Proving the ground-state spin of a seven-site cluster with 11 bonds as the repulsion varies

The seven sites have one orbital each, and the 11 bonds are 1–2–3–4–5, 6–7, 1–4, 1–5, 1–6, 2–6, 3–6 and 4–6. The Hamiltonian is H = −t Σ hᵢⱼ + U Σ nᵢ↑nᵢ↓, where hᵢⱼ = Σσ (c†ᵢσ cⱼσ + h.c.) hops along a bond. Here t = 1, so energies are in units of t.

E(S) is the finite model's lowest energy with six electrons and total spin S. Which spin is lowest at each point of 0.25 ≤ U ≤ 2?

Lower bounds are rounded down, intervals where the spin is proved are rounded inwards, and those that contain a crossing outwards. Percentages come from the printed intervals.

The one-electron levels are −3.537, −1, −0.307, 0, 1, 1.843 and 2, so six free electrons close a shell below a gap of 0.307. Values on a grid prove nothing in between, but each E is a minimum of functions linear in U, and so is concave. It therefore lies above the chord through any two lower bounds, between their points, and below the straight line ⟨H(U)⟩ of any one trial state, whose slope is that state's number of doubly occupied sites. The lower bounds below come from verified Cholesky factorizations (the numbers of multiplets are 490 for S = 0 and 588 for S = 1; 0.4 s in all), and the lines from the lowest state at each point, rounded upwards.

U | E(0) ≥ | line above E(0) | E(1) ≥ | line above E(1) | other spins ≥
0.25 | −9.3368 | −9.678 + 1.3651U | −9.1157 | −9.3746 + 1.0362U | −7.2189
1 | −8.3959 | −9.537 + 1.1413U | −8.3871 | −9.294 + 0.9071U | −6.7651
1.05 | −8.3392 | −9.5213 + 1.1259U | −8.3419 | −9.2852 + 0.8985U | −6.7365
2 | −7.4126 | −8.9561 + 0.7719U | −7.5639 | −9.047 + 0.7416U | −6.2329

The lines above E(1) from U = 1.05 and 2 meet at U ≈ 1.51816, at a height of −7.9211. The nearest rival chord, under E(0), is at −7.8826 there and clears both ends too, so S = 1 on that whole interval. Between U = 1 and 1.05, the chord under E(1) minus the line −9.537 + 1.1413U above E(0) goes from 0.0086 to −0.003265, which gives S = 0 from 1 up to 1.036. Between U = 1.05 and 1, the chord under E(0) minus the line −9.2852 + 0.8985U above E(1) goes from 0.002575 to −0.0092, which gives S = 1 from 1.05 down to 1.0391. The points were chosen one at a time, each near the middle of a long stretch that was still open. Using every interval's chords and the lines from its two ends, they decide this much:

point added | proved | share of the range left open
0.25 and 2 | S = 0 on (0.25, 0.71); S = 1 on (1.58, 2) | 50%
1 | S = 0 on (0.25, 1.02); S = 1 on (1.12, 2) | 5.7%
1.05 | S = 0 on (0.25, 1.0374); S = 1 on (1.0391, 2) | 0.097%

The singlet and the triplet cross somewhere in 1.0374 ≤ U ≤ 1.0391. At U = 1.05 their lines' slopes are 1.1259 and 0.8985, so raising U favours the triplet.